Sums of squares for the Kitaev–Heisenberg chain

Each cell n ∈ ℤ has two spins ½, with Pauli matrices (Xₙ, Yₙ, Zₙ) and (X′ₙ, Y′ₙ, Z′ₙ), and

H = Σₙ [1.5 (XₙX′ₙ + Y′ₙYₙ₊₁) + 0.5 (YₙY′ₙ + ZₙZ′ₙ + X′ₙXₙ₊₁ + Z′ₙZₙ₊₁)].

Bound the ground-state energy per cell, e, by writing H as a constant plus squares.

Bounds are rounded outwards (lower ones down, upper ones up). Gaps come from the printed numbers.

Term by term, e ≥ −5. Anticommuting terms do better: (0.5Z₁Z′₁ + 0.5X′₁X₂)² = 0.5, (0.5Y₁Y′₁ + 0.5Z′₁Z₂)² = 0.5 and (1.5X₁X′₁ + 1.5Y′₁Y₂)² = 4.5, so e ≥ −√0.5 − √0.5 − √4.5 ≥ −3.536.

A square A†A has a nonnegative mean, and a Pauli string's lies in [−1, 1]. Write ≃ for equality once summed over translates.
A = 9 + 5X₁X′₁ + 2Y₁Y′₁ − X′₁X₂ + 9Y′₁Y₂ + 4Y₁Y₂ has A†A = 208 + 90X₁X′₁ + 108Y₁Y′₁ − 20Z₁Z′₁ − 18X′₁X₂ + 178Y′₁Y₂ + 18Z′₁Z₂ − 10X₁X₂ + 108Y₁Y₂.
B = 6 + 9X₁X′₁ − 4Y₁Y′₁ − 2X′₁X₂ + 7Y′₁Y₂ + 2X₁X₂ has B†B = 190 + 100X₁X′₁ − 48Y₁Y′₁ + 72Z₁Z′₁ + 12X′₁X₂ + 84Y′₁Y₂ + 28Z′₁Z₂ − 12X₁X₂ − 56Y₁Y₂.
C = 3 + 2Y₁Y′₁ + 3X′₁X₂ − Y′₁Y₂ + X₁X₂ has C†C = 24 + 6X₁X′₁ + 12Y₁Y′₁ + 18X′₁X₂ − 6Y′₁Y₂ + 6Z′₁Z₂ + 6X₁X₂ − 4Y₁Y₂.
The summand of H is then ≃ 0.00537 A†A + 0.00842 B†B + 0.027 C†C − 3.36476 + 0.0127 X₁X′₁ + 0.0002 Y₁Y′₁ + 0.00116 Z₁Z′₁ + 0.00962 X′₁X₂ − 0.00114 Y′₁Y₂ + 0.00558 Z′₁Z₂ − 0.00726 X₁X₂ − 0.00044 Y₁Y₂, so e ≥ −3.40286, after subtracting the sizes of the leftover strings.

Matrix-product states of bond dimension χ give e ≤ −2.921 (χ = 2), −2.989 (χ = 4), −2.999 (χ = 8) and −3.000 (χ = 16 to 32). From its unrounded means, the best has ⟨A†A⟩ = 16.5, ⟨B†B⟩ = 25.6 and ⟨C†C⟩ = 2.92. With their weights these contribute 0.089 + 0.216 + 0.079 = 0.384 to its excess of about 0.403 over −3.40286, and the leftover strings the rest. The best product state found has −2.000, which puts the correlation energy at about 1.000. Gaps to −3.000 below are fractions of that.

A semidefinite program finds the best squares built from all strings, of limited length, in a window of sites (ordered 1, 1′, 2, …), with leftover terms of H bounded by their size:

most factors | most sites spanned | window | strings | e ≥ | gap | time
1 | 1 | 4 | 13 | −5 | 200% | 0.02 s
1 | 1 | 12 | 37 | −5 | 200% | 0.02 s
2 | 2 | 4 | 40 | −3.373 | 37% | 0.02 s
2 | 2 | 10 | 112 | −3.112 | 11% | 0.09 s
2 | 3 | 6 | 100 | −3.169 | 17% | 0.07 s
3 | 3 | 4 | 112 | −3.373 | 37% | 0.05 s
3 | 3 | 6 | 208 | −3.158 | 16% | 0.2 s
2 | 3 | 10 | 184 | −3.092 | 9.2% | 0.5 s
3 | 3 | 8 | 304 | −3.088 | 8.8% | 2 s
3 | 4 | 6 | 397 | −3.158 | 16% | 0.5 s
4 | 4 | 6 | 640 | −3.158 | 16% | 2 s

So −3.088 ≤ e ≤ −3.000. The lower bound comes from the row (3, 3, 8), by a separate certificate that is not printed. The row (2, 2, 10) falls from −3.112 to −3.180 when the squares may not use Z′ₙ anywhere, −3.180 without Zₙ, −3.132 without YₙX′ₙ, −3.132 without XₙY′ₙ, −3.127 without Xₙ, −3.127 without X′ₙ, −3.126 without Yₙ and −3.126 without Y′ₙ. Other strings, which it uses no more than these, were not tested.

uncertified mean | best row's optimum | trial state
XₙX′ₙ | −0.642 | −0.627
Y′ₙYₙ₊₁ | −0.642 | −0.624
YₙY′ₙ | −0.641 | −0.624
ZₙZ′ₙ | −0.520 | −0.502
X′ₙXₙ₊₁ | −0.642 | −0.623
Z′ₙZₙ₊₁ | −0.521 | −0.500
XₙXₙ₊₁ | 0.340 | 0.319
YₙYₙ₊₁ | 0.339 | 0.318